Raising a 2-RDM bound without knowing the answer: one B–H σ bond and one B≡N bond of iminoborane with its B–H3 bond stretched to 2.35 Å

Iminoborane (BH₂N, SMILES B=N), with its B–H3 bond stretched from 1.14 to 2.35 Å. It lies along z. Bond lengths in Å: B–N 1.24. We keep 8 electrons in 8 localized RHF/6-31G orbitals, and freeze the other 6. Filled in the mean field: 1 = σ(B–N), 2 = σ(B–H3), 3 = πx(B–N), 4 = πy(B–N). Empty: 5 = σ*(B–H3), 6 = πx*(B–N), 7 = πy*(B–N), 8 = σ*(B–N).

H = Σ h_pq E_pq + ½ Σ (pq|rs)(E_pq E_rs − δ_qr E_ps), where E_pq = a_p†a_q + b_p†b_q, and a and b annihilate up and down electrons. Our bounds are for this finite model, defined by these rounded integrals, with h_pq = h_qp, (pq|rs) = (qp|rs) = (rs|pq) and all others zero. Repulsion integrals under 15 were replaced by their mean field. All energies are in millihartree.
h11 = −4459, h22 = −2258, h33 = −3462, h44 = −3462, h55 = −2189, h66 = −2881, h77 = −2881, h88 = −2772, h12 = −10, h15 = 165, h18 = 415, h25 = −469, h28 = −150, h36 = 332, h47 = 332, h58 = −184
(11|11) = 779, (11|22) = 255, (11|33) = 574, (11|44) = 574, (11|55) = 276, (11|66) = 491, (11|77) = 491, (11|88) = 652, (22|22) = 426, (22|33) = 230, (22|44) = 230, (22|55) = 442, (22|66) = 300, (22|77) = 300, (22|88) = 284, (33|33) = 539, (33|44) = 492, (33|55) = 243, (33|66) = 448, (33|77) = 417, (33|88) = 506, (44|44) = 539, (44|55) = 243, (44|66) = 417, (44|77) = 448, (44|88) = 506, (55|55) = 484, (55|66) = 316, (55|77) = 316, (55|88) = 303, (66|66) = 464, (66|77) = 426, (66|88) = 474, (77|77) = 464, (77|88) = 474, (88|88) = 594
(13|13) = 85, (14|14) = 85, (16|16) = 26, (17|17) = 26, (18|18) = 129, (25|25) = 162, (26|26) = 27, (27|27) = 27, (28|28) = 16, (34|34) = 24, (36|36) = 118, (38|38) = 30, (47|47) = 118, (48|48) = 30, (56|56) = 28, (57|57) = 28, (67|67) = 19, (68|68) = 42, (78|78) = 42
(11|12) = −24, (11|15) = −51, (11|18) = −117, (11|25) = 93, (11|28) = 41, (11|36) = −79, (11|47) = −79, (11|58) = 28, (22|18) = 27, (22|25) = −17, (22|28) = −30, (22|36) = 52, (22|47) = 52, (22|58) = −28, (33|15) = −28, (33|18) = −88, (33|25) = 75, (33|28) = 29, (33|36) = −102, (33|47) = −88, (33|58) = 22, (44|15) = −28, (44|18) = −88, (44|25) = 75, (44|28) = 29, (44|36) = −88, (44|47) = −102, (44|58) = 22, (55|18) = 30, (55|25) = −32, (55|28) = −26, (55|36) = 56, (55|47) = 56, (55|58) = −31, (66|18) = −18, (66|25) = 106, (77|18) = −18, (77|25) = 106, (88|15) = −33, (88|18) = −79, (88|25) = 101, (88|28) = 27, (88|36) = −43, (88|47) = −43, (88|58) = 17
(12|18) = 18, (12|36) = 15, (12|47) = 15, (13|26) = 20, (13|56) = 17, (13|68) = 51, (14|27) = 20, (14|57) = 17, (14|78) = 51, (15|18) = 19, (15|36) = 16, (15|47) = 16, (16|38) = 26, (17|48) = 26, (18|25) = 15, (18|36) = 92, (18|47) = 92, (18|58) = −16, (25|36) = 25, (25|47) = 25, (26|56) = 27, (26|68) = 18, (27|57) = 27, (27|78) = 18, (34|67) = 15, (36|47) = 95, (56|68) = 17, (57|78) = 17

We want a good lower bound on the energy E of the lowest singlet, and will compare with a trial state only at the end. The variational 2-RDM (two-electron reduced density matrix) lower bound, or bootstrap, is a semidefinite program. Its unknowns are the one- and two-body moments (expectation values), and it minimizes ⟨H⟩ under conditions that the true state meets. The moments that it finds, the minimizer, need not be those of any state. They can be taken real, and averaged over spin rotations and the changes of orbitals' signs that leave H unchanged. We start with the sum rules ⟨N⟩ = 8, ⟨E_pq N⟩ = 8⟨E_pq⟩ and ⟨S²⟩ = 0, and with ⟨O†O⟩ ≥ 0 for every O that removes two electrons (the P condition), adds two (Q) or moves one (G). At each step we try further conditions, going on to larger ones, up to a limit, if none gains much. We shortlist them by their results, and from that list keep the cheapest that gains at least half as much as the best.

For orbital 1, say, α1 = a1†a1, β1 = b1†b1, α1′ = 1 − α1, n1 = E11, m1 = 2 − n1, S1 is its spin, and s1 projects on single occupation. Numbers are computed in floating point unless they are called proved. Proved bounds are rounded outwards. Unproved energies and gains can be off by 1 in their last digit, as we round them so that they add up. Working uses the printed numbers, an expectation value given without working uses the unrounded moments, and a 0 may be a small number rounded.

Step 1. P, Q and G give −16129.113. We show a few of the moments, rounded, in units of 10⁻⁴.
moment | meaning | minimizer
n5 | electrons in σ*(B–H3) | 2524
m2 | holes in σ(B–H3) | 2466
m3 | holes in πx(B–N) | 812
m2n5 | holes in σ(B–H3) times electrons in σ*(B–H3) | 4872
m3n6 | holes in πx(B–N) times electrons in πx*(B–N) | 1245
m4n7 | holes in πy(B–N) times electrons in πy*(B–N) | 1245
S3·S6 | spin correlation of πx(B–N) and πx*(B–N) | −215
S4·S7 | spin correlation of πy(B–N) and πy*(B–N) | −215
S6·S7 | spin correlation of πx*(B–N) and πy*(B–N) | 85
E52² | a pair from σ(B–H3) to σ*(B–H3) | −6359
E63E74 | electrons from πx(B–N) to πx*(B–N) and from πy(B–N) to πy*(B–N) | −3148
E63² | a pair from πx(B–N) to πx*(B–N) | −2590

Erdahl's T1 condition is ⟨O†O + OO†⟩ ≥ 0 for any sum O of products of three annihilators. The three-body terms cancel. T2 is like T1, but for products of a creator followed by two annihilators. The negative eigenvalues of the whole T1 matrix, over spin orbitals, add up to −4221 in those units, with most weight on products of the orbitals 256 (7%), 257 (7%), 258 (3%) and 138 (3%). Those of T2 add up to −19722, led by 2†25 (2%), 6†36 (2%), 7†47 (2%) and 3†25 (2%).

To find the numbered tests, we scan thousands of simple inequalities at the minimizer, and pick a few that it breaks, favouring short ones with a large estimated gain.

(1) X = α3′ + β3′ − α6 takes integer values, so X(X − 1) ≥ 0.
⟨½X(X − 1)⟩ = ⟨α6 + α3′β3′ − α3′α6 − β3′α6⟩ = 388 + 215 − 383 − 240 = −20, which is impossible.

(2) The spin of σ(B–H3) can't pair fully with πx(B–N) and πy(B–N) at once. They have spin j ≤ 1, and its product with a spin ½ is at least −(j + 1)/2. So S2·(S3 + S4) ≥ −s2.
⟨s2 + S2·S3 + S2·S4⟩ = 32 + (−41) + (−41) = −50, which is impossible.

Three sets in braces give the orbitals for each of O's three factors. Doublet or quartet limits O to that spin. We can ask that a few orbitals have a positive reduced density matrix, with only the electron numbers and spins that the other orbitals can complete. Its higher moments are new unknowns, shared with any other condition on those orbitals. Three-positivity is ⟨O†O⟩ ≥ 0 for every O with terms of degree one and three, with the three-body moments as new unknowns. A triangle inequality says that the probabilities of an occupation pattern on three spin orbitals and of its opposite have a nonnegative sum.
A condition's cost is its number of Lagrange multipliers: one for an equation or inequality, and r(r + 1)/2 for each spin block with r rows, which makes 6304 for P, Q and G. Its least eigenvalue is that of its matrix at the current minimizer, in the moments' units, with a row for each distinct product of operators. Its gain is the rise in the bound when we add it and solve again. A density matrix has a row for each allowed state. Higher moments are chosen to make the least eigenvalue as large as possible, even where kept conditions share them.
To search for good orbitals for a type of condition, we estimate the gains of many choices, solve with up to three of the most promising, and list the best. Other candidates may just take the orbitals of a numbered test. In all we solve with 15 conditions, and list 10.
condition | cost | least eigenvalue | gain
density matrix of {3,6} | 15 | −4.9 | 0.065
(1) for every choice of orbitals | 56 | – | 0.121
density matrix of {2,3,4} | 105 | −1.5 | 0.077
(2) for every choice of orbitals | 168 | – | 0.092
three-positivity on {2,5,7} | 1094 | −84 | 0.715
all triangle inequalities | 1120 | −19 | 0.233
doublet T1 on {6,7}{2,3,4,5}{2,3,4,5,6,7} | 1176 | −90 | 2.274
T2 on {2,5,6,7}†{2,5}{2,6,7} | 1200 | −102 | 1.090
doublet T2 on {2,5,8}†{1,2,5}{1,6,7} | 1326 | −78 | 0.766
T1 on {2,3,4,5}{2,3,4,5}{2,3,6,7} | 1411 | −100 | 2.367
We keep doublet T1 on {6,7}{2,3,4,5}{2,3,4,5,6,7}, and the bound rises to −16126.839.

Step 2. From here on we mostly pick moments that have changed a lot, or that a test below depends on.
moment | meaning | last minimizer | minimizer
n5 | electrons in σ*(B–H3) | 2524 | 2484
m2n8 | holes in σ(B–H3) times electrons in σ*(B–N) | 219 | 238
S3·S7 | spin correlation of πx(B–N) and πy*(B–N) | −82 | −15
S6·S7 | spin correlation of πx*(B–N) and πy*(B–N) | 85 | 15
E73E64 | electrons from πx(B–N) to πy*(B–N) and from πy(B–N) to πx*(B–N) | 2228 | 1851

The negative eigenvalues of T1 add up to −2835, led by 167 (9%), 256 (5%), 257 (5%) and 348 (5%). Those of T2 add up to −13023, led by 8†67 (2%), 1†25 (2%), 2†25 (2%) and 6†48 (2%).

(3) This tests the amplitude for moving an electron from σ(B–H3) to σ*(B–N) with the T1 operators u = a2a5b8, v = a2b2a5 and w = a2a8b8, writing (u,v) for ⟨u†v + vu†⟩.
(u,u) = ⟨α2α5β8 + α2′α5′β8′⟩ = ⟨α2′ − α2′α5 − α2′β8 + α5β8⟩ = 1234 − 1216 − 59 + 38 = −3, which is already impossible
(v,v) = ⟨α2β2α5 + α2′β2′α5′⟩ = ⟨α5 + α2′β2′ − α2′α5 − β2′α5⟩ = 1242 + 1217 − 1216 − 1213 = 30
(w,w) = ⟨α2α8β8 + α2′α8′β8′⟩ = ⟨α2′ − α2′α8 − α2′β8 + α8β8⟩ = 1234 − 60 − 59 + 62 = 1177
(u,v) = ⟨b8†b2α2′ − b8†b2α5⟩ = −10 − 15 = −25
(u,w) = ⟨−a8†a5α2′ + a8†a5β8⟩ = −103 + 17 = −86
(v,w) = ⟨−a8†b8†b2a5⟩ = −10
For O = 13u + 6v + w, (O,O) = 169(−3) + 36(30) + 1177 + 156(−25) + 26(−86) + 12(−10) = −4506, which is impossible.

We solve with 10 conditions, and list 7.
condition | cost | least eigenvalue | gain
(3) with any coefficients | 6 | −22 | 0.142
T1 on {2}{2,8}{5,8} | 16 | −33 | 0.214
density matrices of {1,2,5}, {1,2,6}, {1,5,8} and {2,5,8} | 420 | −4.3 | 1.179
T1 on {2,3,4,5}{2,3,4,5}{2,3,6,7} | 1411 | −21 | 0.212
T1 on {1,2,5}{5,7,8}{1,2,4,7,8} | 1602 | −43 | 1.827
doublet T1 on {1,2,8}{1,2,4,5,7}{1,2,4,5,8} | 1770 | −43 | 1.933
quartet T2 on {1,2,5,8}†{1,3,5,6,8}{2,3,5,6,8} | 1830 | −55 | 1.756
The last addition has cut the gain of T1 on {2,3,4,5}{2,3,4,5}{2,3,6,7} from 2.367 to 0.212. We keep the density matrices of {1,2,5}, {1,2,6}, {1,5,8} and {2,5,8}, and the bound rises to −16125.660.

Step 3.
moment | meaning | last minimizer | minimizer
m1 | holes in σ(B–N) | 187 | 181
m1m2 | holes in σ(B–N) times holes in σ(B–H3) | 241 | 138
n7n8 | electrons in πy*(B–N) times electrons in σ*(B–N) | 191 | 167
S5·S8 | spin correlation of σ*(B–H3) and σ*(B–N) | 4 | −13
E52² | a pair from σ(B–H3) to σ*(B–H3) | −6405 | −6429

The negative eigenvalues of T1 add up to −2096, led by 167 (9%), 348 (7%), 178 (5%) and 168 (5%). Those of T2 add up to −8929, led by 8†67 (2%), 7†38 (2%), 3†17 (2%) and 6†48 (2%).

(4) This tests the amplitude for moving two electrons from σ(B–N) and πy*(B–N) to πy(B–N) and σ*(B–N) with the T1 operators u = b1a7a8, v = b1a5a7, w = a4b5a8 and x = a4a8b8.
(u,u) = ⟨β1α7α8 + β1′α7′α8′⟩ = ⟨β1′ − β1′α7 − β1′α8 + α7α8⟩ = 18
(v,v) = ⟨β1α5α7 + β1′α5′α7′⟩ = ⟨β1′ − β1′α5 − β1′α7 + α5α7⟩ = 110
(w,w) = ⟨α4β5α8 + α4′β5′α8′⟩ = ⟨α4′ − α4′β5 − α4′α8 + β5α8⟩ = 260
(x,x) = ⟨α4α8β8 + α4′α8′β8′⟩ = ⟨α4′ − α4′α8 − α4′β8 + α8β8⟩ = 338
(u,v) = ⟨a8†a5β1′ − a8†a5α7⟩ = −22
(u,w) = ⟨−a7†b1†b5a4⟩ = −49
(u,x) = ⟨a4†b8†b1a7⟩ = 76
(v,w) = 0
(v,x) = 0
(w,x) = ⟨b8†b5α4′ − b8†b5α8⟩ = 16
For O = 5u + v + w − x, (O,O) = 25(18) + 110 + 260 + 338 + 10(−22) + 10(−49) − 10(76) + 2(0) − 2(0) − 2(16) = −344, which is impossible.

T2′ extends T2 by letting each of its two squares add its own single annihilators, on any of the same orbitals, to O. Braces limit O to some orbitals.
We solve with 15 conditions, and list 9.
condition | cost | least eigenvalue | gain
(4) with any coefficients | 10 | −12 | 0.065
all triangle inequalities | 1120 | 3.6 | 0.000
doublet T1 on {1,5,6,8}{1,5,6,8}{1,2,3,5,6} | 1378 | −29 | 0.794
T2 on {1,2,5,8}†{4,7}{1,5,8} | 1476 | −38 | 0.751
doublet T1 on {1,2,8}{1,2,4,5,7}{1,2,4,5,8} | 1770 | −31 | 0.967
T1 on {1,2,4,5,7,8} | 2695 | −48 | 1.667
T2′ on {1,2,5,8} | 2928 | −27 | 0.550
doublet T1 on {2,3,8}{5,6,7,8}{1,3,4,5,6,7,8} | 5253 | −32 | 1.425
T2 on {1,2,8}†{4,6,7}{1,2,3,4,7,8} | 5691 | −23 | 0.514
We keep doublet T1 on {1,2,8}{1,2,4,5,7}{1,2,4,5,8}, and the bound rises to −16124.693.

Step 4.
moment | meaning | last minimizer | minimizer
m4 | holes in πy(B–N) | 729 | 703
m1n7 | holes in σ(B–N) times electrons in πy*(B–N) | 176 | 123
n5n7 | electrons in σ*(B–H3) times electrons in πy*(B–N) | 417 | 364
S3·S5 | spin correlation of πx(B–N) and σ*(B–H3) | −8 | −17
E61E83 | electrons from σ(B–N) to πx*(B–N) and from πx(B–N) to σ*(B–N) | −243 | −155

The negative eigenvalues of T1 add up to −1439, led by 138 (8%), 348 (8%), 167 (7%) and 168 (6%). Those of T2 add up to −6712, led by 8†67 (2%), 7†38 (2%), 6†38 (2%) and 6†25 (2%).

(5) This tests the amplitude for moving two electrons from πx(B–N) and πx*(B–N) to σ(B–N) and σ*(B–N) with the T1 operators u = a1a5a8, v = a3a5a6 and w = a4a5a7.
(u,u) = ⟨α1α5α8 + α1′α5′α8′⟩ = ⟨α1′ − α1′α5 − α1′α8 + α5α8⟩ = 89 − 30 − 71 + 22 = 10
(v,v) = ⟨α3α5α6 + α3′α5′α6′⟩ = ⟨α3′ − α3′α5 − α3′α6 + α5α6⟩ = 358 − 108 − 337 + 96 = 9
(w,w) = ⟨α4α5α7 + α4′α5′α7′⟩ = ⟨α4′ − α4′α5 − α4′α7 + α5α7⟩ = 352 − 95 − 335 + 85 = 7
(u,v) = ⟨a1†a8†a6a3⟩ = −9
(u,w) = ⟨a1†a8†a7a4⟩ = −8
(v,w) = ⟨a4†a7†a6a3⟩ = −2
For O = u + v + w, (O,O) = 10 + 9 + 7 + 2(−9) + 2(−8) + 2(−2) = −12, which is impossible.

We solve with 7 conditions, and list 5.
condition | cost | least eigenvalue | gain
T1 on {5}{1,3,4}{6,7,8} | 216 | −4.3 | 0.149
T1 on {1,2,4,5,7,8} | 2695 | −31 | 0.700
T2 on {2,3,5,6,8}†{2,3,6}{3,5,6,8} | 6085 | −35 | 0.511
doublet T2 on {1,2,3,5,6,8}†{2,3,6}{2,5,6,8} | 7260 | −46 | 0.612
doublet T1 on {2,3,6}{1,3,5,6,7,8}{1,2,4,5,6,7,8} | 7750 | −49 | 2.651
We keep doublet T1 on {2,3,6}{1,3,5,6,7,8}{1,2,4,5,6,7,8}, and the bound rises to −16122.042.

Step 5.
moment | meaning | last minimizer | minimizer
S3·S4 | spin correlation of πx(B–N) and πy(B–N) | 25 | −3
S4·S6 | spin correlation of πy(B–N) and πx*(B–N) | −23 | 4
S6·S7 | spin correlation of πx*(B–N) and πy*(B–N) | 26 | −2
E34E76 | electrons from πy(B–N) to πx(B–N) and from πx*(B–N) to πy*(B–N) | −428 | −485
E71E84 | electrons from σ(B–N) to πy*(B–N) and from πy(B–N) to σ*(B–N) | −169 | −35

The negative eigenvalues of T1 add up to −363, led by 257 (10%), 148 (9%), 158 (8%) and 138 (5%). Those of T2 add up to −2355, led by 2†25 (3%), 8†67 (3%), 7†47 (3%) and 6†18 (2%).

condition | cost | least eigenvalue | gain
density matrices of {2,4,5,7} and {2,5,7,8} | 1890 | −0.43 | 0.430
T1 on {1,2,4,5,7,8} | 2695 | −18 | 0.418
quartet T2 on {2,4,5,7,8}†{1,4,5,7,8}{2,4,5,7,8} | 2850 | −17 | 0.370
doublet T2 on {1,2,4,5,7,8}†{2,4,5,7}{2,5,7,8} | 9591 | −17 | 0.159
T2′ on {2,5,6,7,8} | 10455 | −29 | 0.452
all of T1 | 15792 | −20 | 1.406
T2 on {1,2,4,5,7,8}†{1,2,5,7,8}{2,4,5,7,8} | 25005 | −25 | 0.766
quartet T2 | 25200 | −23 | 1.227
We keep all of T1, and the bound rises to −16120.636.

We stop here, at our limit of five steps.

How much is still missing? The bound has risen by 8.477, while the sum of T2's negative eigenvalues, in units of 10⁻⁴, has gone from −19722 to −869. But that sum can't see what T2 itself misses, so a small one doesn't mean a small gap. To know, we need an upper bound.
A configuration lists the number of electrons in each orbital. The upper bound comes from a trial state, here the lowest singlet eigenvector, at −16115.143. Its main configurations, with their weights rounded down, are 22220000 82.0%, 20222000 11.2%, 22110110 1.8%, 22020200 1.0%, 22200020 1.0%, 12120101 0.35%. So the gap was 13.970 and is now 5.493, with 61% of it closed.

These five additions cost 26908. Leaving out each addition in turn would lose 0.000, 0.001, 0.000, 0.000 and 1.406. So doublet T1 on {2,3,6}{1,3,5,6,7,8}{1,2,4,5,6,7,8}, for one, could now be dropped. For comparison, P, Q and G would leave 5.494 with all of T1 at a cost of 15792, or 1.077 with all of T2′ at a cost of 164856.

For the conditions that we kept, the Lagrange multipliers write H as a constant plus terms with nonnegative expectation values (a sum-of-squares certificate, too long to print). Rounding them and the trial state, checking in exact arithmetic and rounding the result outwards proves −16120.637 ≤ E ≤ −16115.142.
Evaluating the certificate in the trial state shows where the remaining gap is, rounded so as to add up: 0.265 in P, 0.235 in Q, 2.574 in G, 0.010 in the density matrices of {1,2,5}, {1,2,6}, {1,5,8} and {2,5,8}, 0.288 in doublet T1 on {2,3,6}{1,3,5,6,7,8}{1,2,4,5,6,7,8} and 2.121 in all of T1. The other conditions have under 0.001 each.